Seven protons in the 0h11/2 shell with an attraction in J = 2 pairs alone: bounds on the lowest I = 19/2 level

Seven protons occupy one j = 11/2 orbit, a finite basis of 12 states. In MeV,
H = −n₂,
where n_J counts the pairs of angular momentum J = 0, 2, …, 10. The lowest level thus has as many J = 2 pairs as its quantum numbers permit. Bound E, the lowest of the four levels with total spin I = 19/2.

Bounds are rounded outwards (lower ones down, upper ones up). Gaps and percentages come from the printed numbers.

⟨H⟩ depends only on the mean n_J ≥ 0, so minimizing it under any conditions that every state obeys bounds E from below. There are 7·6/2 = 21 pairs, so E ≥ 21·(−1) = −21. Written as a sum over pairs, I² fixes X = 6 n₂ + 20 n₄ + 42 n₆ + 72 n₈ + 110 n₁₀ at I(I + 1) + 7·5·j(j + 1) = 399/4 + 5005/4 = 1351. These sum rules give −9.2212, at n₂ ≈ 9.22 and n₁₀ ≈ 11.78.

The square of the rank-k multipole operator (k = 2, …, 11) can't be negative. Recoupled into pairs, it is G_k = 7 + 2 Σ R_k(J) n_J ≥ 0, with R_k(J) = −12{11/2 11/2 J; 11/2 11/2 k} (a 6j symbol). The five holes form pairs too. In a channel of w = 2J + 1 states, reordering the operators counts h_J = n_J + w(1 − 2·7/12) ≥ 0 of them, so n₀ ≥ 1/6, n₂ ≥ 5/6, n₄ ≥ 3/2, n₆ ≥ 13/6, n₈ ≥ 17/6 and n₁₀ ≥ 7/2. With v particles unpaired (the seniority), the quasi-spin Casimir gives n₀ = (7 − v)(7 − v)/24. The levels divide into 1 with v = 3 and 3 with v = 5, so n₀ ≤ 2/3.

Of these 17 inequalities the minimum violates nine. Each step imposes the violated one that raises the bound most. Only the closest runners-up are named, and bounds come from the unrounded minima.
1. G₃ = 7 − (6006 n₀ + 3198 n₂ − 1058 n₄ − 2730 n₆ + 294 n₈ + 2574 n₁₀)/3003 is −12.9 there. Imposing G₃ ≥ 0 gives E ≥ −4.7813, at n₂ = 153/32, n₆ ≈ 6.79 and n₁₀ ≈ 9.43. In its place, G₁₁ (which was −4.1) would give −5.7703, n₆ ≥ 13/6 would give −7.8045 and n₄ ≥ 3/2 would give −7.9231.
2. Imposing n₄ ≥ 3/2 gives E ≥ −4.1996, at n₂ ≈ 4.20, n₄ = 3/2, n₆ ≈ 5.69 and n₁₀ ≈ 9.61. In its place, G₈ (which was −1.9) would give −4.3137, G₅ (which was −3.8) would give −4.4679 and n₀ ≥ 1/6 would give −4.5521.
3. Imposing n₀ ≥ 1/6 gives E ≥ −3.9704, at n₀ = 1/6, n₂ ≈ 3.97, n₄ = 3/2, n₆ ≈ 5.78 and n₁₀ ≈ 9.59. In its place, n₈ ≥ 17/6 would give −3.9777.
4. Imposing n₈ ≥ 17/6 gives E ≥ −3.7486, at n₀ = 1/6, n₂ ≈ 3.75, n₄ = 3/2, n₆ ≈ 4.53, n₈ = 17/6 and n₁₀ ≈ 8.22. In its place, G₅ (which was −2.4) would give −3.7728.
Now all 17 hold. The linear program's multipliers give a certificate, in which no term after the first is negative in this sector. Using Σ n_J = 21,
H = −2519/672 + (11/32) G₃ + (121/312) h₄ + (11/8) h₀ + (57/728) h₈ + (1/112) (X − 1351) ≥ −2519/672.
Leaving out one group at a time, the linear program falls to −5.2949 without the odd-rank G_k and to −4.0586 without the hole pairs, and can spare seniority or the even-rank G_k.

Trial states in this sector bound E from above. The one of seniority 3, with n_J ≈ 0.67, 1.54, 2.65, 3.73, 6.17, 6.25, gives E ≤ −1.5351. One of greatest G₂, with n_J ≈ 0.20, 2.47, 2.87, 3.70, 4.48, 7.28, gives E ≤ −2.4717. The best I = 19/2 vector in 17 determinants (8 ms), with n_J ≈ 0.17, 2.62, 2.55, 3.84, 4.66, 7.16, gives E ≤ −2.6191. The best vector's excess of 1.1295 MeV over −3.7486 comes from the certificate's terms (multiplier times value in the unrounded state), led by (11/32)·1.67 for G₃ (51%), (121/312)·1.05 for h₄ (36%) and (57/728)·1.83 for h₈ (13%).

For O of the form a†a†a† (T1) or a†a†a (T2), the three-body terms of O†O + OO† ≥ 0 cancel, which leaves 28 matrix conditions on the n_J, of size ≤ 6. Step 4 violates 15, above all T2 at rank 5/2. That one implies −118 n₀ − 64 n₂ + 192 n₄ − 2 n₆ + 56 n₈ − 65 n₁₀ ≥ 0, where step 4 has −356, and this cut alone gives −3.4495. With all 28, a minimum (uncertified) has n_J ≈ 0.17, 2.90, 2.50, 3.48, 4.64, 7.30.
conditions | E ≥ | gap | time
sum rules | −9.2212 | 642% | <1 ms
linear program | −3.7486 | 110% | 1 ms
+ T1 | −3.3592 | 72% | 20 ms
+ T2 | −2.9049 | 28% | 40 ms
Gaps to the upper bound are shares of the 1.0282 MeV of binding below −1.5909, the mean energy of all states. So −2.9049 ≤ E ≤ −2.6191 MeV, with the lower bound from the T2 row, whose own certificate isn't printed.

Nearby spins have these numbers of levels, two lower bounds and upper bound.
I | levels | linear program | + T1, T2 | E ≤
11/2 | 5 | −4.3139 | −3.4278 | −2.6424
13/2 | 4 | −4.2039 | −3.3373 | −2.8406
15/2 | 5 | −4.0700 | −3.2139 | −2.1347
17/2 | 4 | −3.9182 | −3.0680 | −2.4273
19/2 | 4 | −3.7486 | −2.9049 | −2.6191
21/2 | 3 | −3.5611 | −2.7246 | −2.0527
23/2 | 3 | −3.3557 | −2.5271 | −2.3057
25/2 | 2 | −3.1225 | −2.3125 | −1.6807
A further trial vector, of unrestricted spin, puts the ground state at or below −3.3562. Run on all 17 possible spins, listed or not, the linear program leaves I ≤ 21/2 for it, the least bound among the rest being −3.3557 at I = 23/2. Adding T1 and T2 leaves I ≤ 11/2, the least bound among the rest being −3.3373 at I = 13/2.